Delsarte–Yudin and Cohn–Woo three-point bounds for 14 particles on the sphere S¹⁰ with the Riesz repulsion 1/r⁸

N = 14 classical particles lie on the unit sphere in ℝ¹¹, and r is the chord between two. The energy E sums 1/r⁸ over all 91 pairs, and E₀ is its minimum.

Bounds are rounded outwards (lower ones down, upper ones up). The percentages that pairs and triples leave or close come from the printed bounds.

With t = x·y = 1 − r²/2, a pair has f(t) = 1/(2 − 2t)⁴. The zonal polynomials of S¹⁰ are P₁ = t, P₂ = (11t² − 1)/10, P₃ = (13t³ − 3t)/10, P₄ = (65t⁴ − 26t² + 1)/40, … By the addition theorem, each structure factor S_k = 1 + (1/7) Σ_pairs P_k(t) is a sum of squares. For h = Σ c_k P_k,
E = 98 c₀ − 7 h(1) + Σ_pairs (f − h) + 7 Σ_(k≥1) c_k S_k,
so E₀ ≥ 98 c₀ − 7 h(1) if h ≤ f and c₁, c₂, … ≥ 0.

Where should h touch f? The uniform moments are ⟨t^j⟩ = 0, 1/11, 0, … If S₁ to S_m vanished, a particle's 13 partners would have Σ t^j = 14⟨t^j⟩ − 1 = −1, 3/11, −1, … up to j = m. Rule m, the Gauss or Radau quadrature for these sums, puts w partners at each root t of a polynomial. As f's derivatives are nonnegative, its Hermite interpolant there is an h ≤ f. Each has c_k ≥ 0, and proves E₀ ≥ 7 Σ w f. The last column is the rule's own 1 + Σ w P_(m+1)(t), which no real configuration can make negative. All entries are calculated from the unrounded t and w.
m | polynomial | t (w) | f(t) | lower bound | S_(m+1)
1 | 13t + 1 | −1/13 (13) | 0.04647 | 4.228 | −0.22
2 | (t + 1)(33t + 2) | −1 (0.23), −2/33 (12.77) | 0.003906, 0.04939 | 4.422 | 1.0
At m = 3, 11t² + 55t + 4 has a root outside (−1, 1). Rule 2 has S₄ = 1.5, S₅ = 0.68, S₆ = 1.1, S₇ = 0.82, S₈ = 1.3, and nothing negative up to k = 14, so by duality those degrees add nothing.

For an explicit h of degree 2, round the nodes to −1, −0.05, −0.05 (doubled where h is tangent). Calculated unrounded and shown to 6 decimals, f's divided differences are
order 0: 0.003906, 0.051419, 0.051419
order 1: 0.050013, 0.195882
order 2: 0.153545
h = 0.003906 + 0.050013(t + 1) + 0.153545(t + 1)(t + 0.05)
= 0.061597 + 0.211236t + 0.153545t²
= 0.075556 + 0.211236 P₁ + 0.139587 P₂.
Here f − h = (t + 1)(t + 0.05)² f⁽³⁾(ξ)/6 ≥ 0, h(1) = 0.42638 and E₀ ≥ 4.41.

Could real particles follow rule 2? Call its shells A, B. The polynomials ℓ_a = Σ ℓ_ak P_k that are 1 on shell a and 0 on the others are −0.0645 − 1.0645 P₁, 1.0645 + 1.0645 P₁. Sums of their products would be uniform averages, so a pair in shell c, at t, would carry 14 Σ ℓ_ak ℓ_bk P_k(t)/n_k − ℓ_a(1)δ_bc − ℓ_b(1)δ_ac triangles with the other sides a and b, where n_k = 1, 11 counts harmonics. The table uses the unrounded t and ℓ.
ab on c | Gram determinant | count
AA on A | −4 | 0.874
AB on A | −1.125 | −1.648
BB on A | −0.015 | 14.422
AA on B | −1.125 | −0.029
AB on B | −0.015 | 0.255
BB on B | 0.989 | 11.519
The count is negative for AB on A and AA on B. The count is positive, although a negative determinant forbids the triangle, for AA on A, BB on A and AB on B.

For three distinct particles x, y, z let u = x·y, v = x·z, p = y·z − uv and q = (1 − u²)(1 − v²). The zonal polynomials of the azimuths about x become Q₀ = 1, Q₁ = p, Q₂ = (10p² − q)/9, Q₃ = (4p³ − pq)/3, Q₄ = (56p⁴ − 24p²q + q²)/33, Q₅ = (224p⁵ − 140p³q + 15pq²)/99, … Averaged over triples, M_k[i, j] = 12⟨u^i v^j Q_k⟩ + ⟨u^(i+j) (1 − u²)^k⟩ is positive semidefinite, by the same addition theorem, and the Gram determinant requires q ≥ p². A semidefinite program adds this up to total degree D, and interval arithmetic verifies its bound.
D | moments | nearest shells t (w) with w > 0.06, uncertified | lower bound | seconds
4 | 10 | −1 (0.2), −0.32 (0.3), −0.05 (12.5) | 4.459 | 0.2
6 | 22 | −0.89 (0.3), −0.08 (9.5), 2×10⁻⁵ (3.2) | 4.498 | 0.2
8 | 40 | −0.83 (0.3), −0.34 (0.4), −0.05 (12.3) | 4.5482 | 1.1
10 | 66 | −0.86 (0.2), −0.79 (0.1), −0.06 (11.5), 0.05 (1.1) | 4.5595 | 1.6
12 | 101 | −0.86 (0.4), −0.06 (11.6), 0.06 (1) | 4.5596 | 2.6
14 | 146 | −0.86 (0.4), −0.06 (11.6), 0.06 (1) | no gain | 3.8

The best of 1000 numerical descents has, numerically, 2 kinds of site (10 + 4). Its pairs lie at t = −1 (×2), −1/9 (×45), 0 (×44), where f = 0.003906, 0.04101, 0.06250. Its verified energy gives 4.5596 ≤ E₀ ≤ 4.6031. Pairs alone leave 3.9% of the upper bound. Triples close 20.4% of that at D = 4, 42.0% at D = 6, 69.7% at D = 8, 75.9% at D = 10, 76.0% at D = 12 and 76.0% at D = 14, leaving 0.95%.

At D = 8 the gain over pairs (uncertified) falls to 18% without M₁ and 22% without M₂. It stays above 95% without any one of q ≥ p², M₀, M₃ and M₄. At D = 12, S₁ to S₄ are 0.020, 0.039, 1.0, 1.4 in the relaxed optimum and 0, 0.10, 0.92, 1.6 in the trial. On the trial, the certificate's slack comes from M₂ (79%), penalized triangles (11%) and smaller terms (10%). No pair's slack can exceed the gap, so interval bounds on it show that a ground state has every r ≥ 0.94.